Onsager's bound for 47 line charges in a round harmonic trap

47 classical line charges (or point vortices) move in a plane: 8 of kind A (charge q = 3, stiffness s = 1), 25 of kind B (charge q = 1, stiffness s = 3), 8 of kind C (charge q = 2, stiffness s = 4) and 6 of kind D (charge q = 1, stiffness s = 6). A pair at distance r has the energy −qq′ ln r, and the trap gives each particle qsρ²/2, where ρ is its distance from the centre. Enclose the lowest energy E₀.

Bounds are rounded outwards (lower ones down, upper ones up). Percentage gaps come from the printed bounds.

Onsager's idea is to smear each charge over a disc of radius a. By Newton's theorem that can only lower the repulsions, and it adds the self-energy q²(1/8 − ½ ln a). The result is a charged fluid, whose energy is convex in its density, so it can't lie below the fluid's equilibrium.

The fluid. A layer that encloses the charge y balances at ρ² = y/s, and adds (y/2)(1 − ln(y/s)) per unit charge, whose integral is y²(3/8 − ¼ ln(y/s)). Stiffer kinds lie inside, with empty gaps between them.
kind | y | ρ | energy
D | 0 to 6 | 0 to 1 | 13.50
C | 6 to 22 | 1.225 to 2.345 | −34.63
B | 22 to 47 | 2.708 to 3.958 | −631.58
A | 47 to 71 | 6.856 to 8.426 | −2183.80
The total is −2836.51.

Smearing also raises a particle's trap energy by (1/4)qsa². The two costs are least at a² = q/s, when the disc has the fluid's density, and then total q²(3/8 − ½ ln a). The table uses the unrounded a.
kind | a | cost each | cost in all
A | 1.7321 | 0.90312 | 7.22
B | 0.5774 | 0.64965 | 16.24
C | 0.7071 | 2.19315 | 17.55
D | 0.4082 | 0.82294 | 4.94
Subtracting 45.95 gives E₀ ≥ −2882.5.

The best of 300 numerical descents gives −2882.5 ≤ E₀ ≤ −2870.9. Its particles lie at these ρ:
kind | fluid | crystal | 2a | median distance to the nearest particle of any kind
A | 6.86–8.43 | 8 at 7.58 | 3.46 | 4.10
B | 2.71–3.96 | 12 at 3.07–3.26, 13 at 3.46–3.57 | 1.15 | 0.90
C | 1.22–2.35 | 8 at 1.79–1.82 | 1.41 | 1.16
D | 0.00–1.00 | 1 at 0.01, 5 at 0.70–0.71 | 0.82 | 0.71

Overlapping discs account for 1.0% of the gap (uncertified, from unrounded values): 25 BB pairs within 1.15, the closest at 0.89 (1.0%); 8 CC pairs within 1.41, the closest at 1.35 (under 0.1%); 1 CD pair within 1.12, the closest at 1.11 (under 0.1%) and 5 DD pairs within 0.82, the closest at 0.70 (under 0.1%). The rest is the smeared crystal's energy above the fluid's. Relative to Σq² = 135, the gap is 8.6%. Other shapes, each at its best size, do no better:
smearing | lower bound | gap
hollow rings | −2889.0 | 13%
Gaussian clouds | −2885.1 | 11%
discs of one radius, 0.824 | −2900.3 | 22%